Building a superpotential for a potential that changes its power in two dimensions, one function at a time

In the continuum in two dimensions, H = −∇² + V(r) (ħ = 1, mass ½), with V(r) = 4r arctan(r). Bound the lowest level E with m = 0 and with |m| = 1 by factorizing H. Errors are relative to the kinetic energy.

Bounds are rounded outwards (lower ones down, upper ones up). Errors come from the printed numbers, unless stated otherwise.

For m = 0 and any φ(r), let A = d/dr − 1/(2r) + φ. On reduced radial functions H = A†A + L, where L = V + φ′ + φ/r − φ², so E ≥ inf L (Barta), as A†A ≥ 0. If the solution of Au = 0 has a finite norm and energy, it gives the upper bound ⟨L⟩. Maximizing inf L is a convex problem. Of 32 candidate terms, each step adds the one that does best and can be rounded and proved in interval arithmetic, with near ties going to the shorter formula. A few of the others, picked by rank, are compared with it, using unrounded and uncertified optima. The tables give each step's bounds, L at a few radii, and the time to round and prove the lower bound. Errors are measured from the middle of the node count's interval.

1. Alone, r/√(4 + r²) leaves an error of 2.5%. Using r/(4 + r²) instead would make it 6.0 times as large, and using r e^(−0.25r²) instead would make it 7.4 times as large. With φ = 3.5r/√(4 + r²), L = 4r arctan(r) + 7/√(4 + r²) − 12.25r²/(4 + r²) − 3.5r²/(4 + r²)^(3/2) ≥ 3.495, tightest at r ≈ 0.79. Here u = √r exp(−3.5√(4 + r²)).
2. Adding r e^(−0.25r²) removes 53% of the error. That gain would be 72% as large with r/(4 + r²), under 1% with e^(−r) and under 1% with a constant. With φ = 4r/√(4 + r²) − 0.242r e^(−0.25r²), L = 4r arctan(r) + 8/√(4 + r²) − 16r²/(4 + r²) − 4r²/(4 + r²)^(3/2) − 0.484e^(−0.25r²) + 0.121r²e^(−0.25r²) + 1.936r²e^(−0.25r²)/√(4 + r²) − 0.058564r²e^(−0.5r²) ≥ 3.516, tightest at r ≈ 0 and 1.1. Here u = √r exp(−4√(4 + r²) − 0.484e^(−0.25r²)).
3. Adding r/√(1 + r²) removes 97% of the error. That gain would be 96% as large with r/(1 + r²), 39% with a constant and under 1% with 1/r. With φ = 4.226r/√(4 + r²) − 0.519r e^(−0.25r²) + 0.17345r/√(1 + r²), φ′ = 16.904/(4 + r²)^(3/2) + 0.2595(r² − 2)e^(−0.25r²) + 0.17345/(1 + r²)^(3/2) and L ≥ 3.53416, tightest at r ≈ 0.54 and 1.3.
4. Adding r/(4 + r²) removes 45% of the error. That gain would be 91% as large with r e^(−r²). With φ = 4.17r/√(4 + r²) − 0.571r e^(−0.25r²) + 0.1532r/√(1 + r²) + 0.40005r/(4 + r²), φ′ = 16.68/(4 + r²)^(3/2) + 0.2855(r² − 2)e^(−0.25r²) + 0.1532/(1 + r²)^(3/2) − 0.40005(2 + r)(r − 2)/(4 + r²)² and L ≥ 3.53439, tightest at r ≈ 0.27, 0.80 and 1.5.

A validated node count gives 3.53467678 < E < 3.53467679, with a kinetic energy near 1.60.
step | lower | error | upper | error | L(0.05) | L(0.31) | L(0.65) | L(1.1) | L(2) | time
1 | 3.495 | 2.5% | 3.5380 | 0.21% | 3.500 | 3.503 | 3.498 | 3.531 | 4.588 | 20 ms
2 | 3.516 | 1.2% | 3.53503 | 0.022% | 3.516 | 3.527 | 3.533 | 3.517 | 3.954 | 40 ms
3 | 3.53416 | 0.032% | 3.5346815 | 0.00029% | 3.53488 | 3.53438 | 3.53420 | 3.53423 | 3.5655 | 0.1 s
4 | 3.53439 | 0.018% | 3.5346798 | 0.00019% | 3.53442 | 3.53440 | 3.53442 | 3.53460 | 3.5526 | 0.1 s

Refitting without one term multiplies the final unrounded error by 130 (r/√(4 + r²)), 13 (r e^(−0.25r²)), 11 (r/√(1 + r²)) and 1.8 (r/(4 + r²)).

For |m| = 1, L = V + φ′ + 3φ/r − φ².

1. Alone, r e^(−0.2r) leaves an error of 3.8%. Using r/√(4 + r²) instead would make it 1.2 times as large, and using r e^(−0.04r²) instead would make it 3.1 times as large. With φ = 1.9r e^(−0.2r), L = 4r arctan(r) + 7.6e^(−0.2r) − 0.38r e^(−0.2r) − 3.61r²e^(−0.4r) ≥ 6.6, tightest at r ≈ 1.2.
2. Adding r/√(25 + r²) removes 92% of the error. That gain would be 99% as large with r e^(−0.5r). With φ = 1.2r e^(−0.2r) + 2.821r/√(25 + r²), L = 4r arctan(r) + 4.8e^(−0.2r) − 0.24r e^(−0.2r) + 11.284/√(25 + r²) − 1.44r²e^(−0.4r) − 6.7704r²e^(−0.2r)/√(25 + r²) − 7.958041r²/(25 + r²) − 2.821r²/(25 + r²)^(3/2) ≥ 6.703, tightest at r ≈ 0.76 and 1.7. Here u = r^(3/2) exp(−2.821√(25 + r²) + 30e^(−0.2r) + 6r e^(−0.2r)).
3. Adding r e^(−4r²) removes 55% of the error. That gain would be 49% as large with r/√(0.04 + r²). With φ = 1.226r e^(−0.2r) + 2.707r/√(25 + r²) − 0.036r e^(−4r²), φ′ = 0.2452(5 − r)e^(−0.2r) + 67.675/(25 + r²)^(3/2) + 0.036(8r² − 1)e^(−4r²) and L ≥ 6.7082, tightest at r ≈ 0.88 and 1.5.

A validated node count gives 6.7123717 < E < 6.7123718, with a kinetic energy near 2.92.
step | lower | error | upper | error | L(0.3) | L(0.67) | L(1.1) | L(1.5) | L(2) | time
1 | 6.6 | 3.8% | u ∉ L² | – | 7.11 | 6.77 | 6.62 | 6.65 | 6.95 | 20 ms
2 | 6.703 | 0.32% | 6.712418 | 0.0016% | 6.7951 | 6.7046 | 6.7103 | 6.7059 | 6.7193 | 50 ms
3 | 6.7082 | 0.14% | 6.712444 | 0.0025% | 6.7253 | 6.7085 | 6.7089 | 6.7083 | 6.7400 | 90 ms

At step 3 the dual optimum (uncertified), the lowest-energy distribution that these terms can't rule out, puts probabilities 0.28, 0.23 and 0.49 at r ≈ 0.55, 0.89 and 1.5. Its ⟨r⟩ ≈ 1.09 and ⟨V⟩ ≈ 3.79 compare with the true 1.10 and 3.79.

These factorizations alone put the excitation energy between 3.1735 and 3.1781.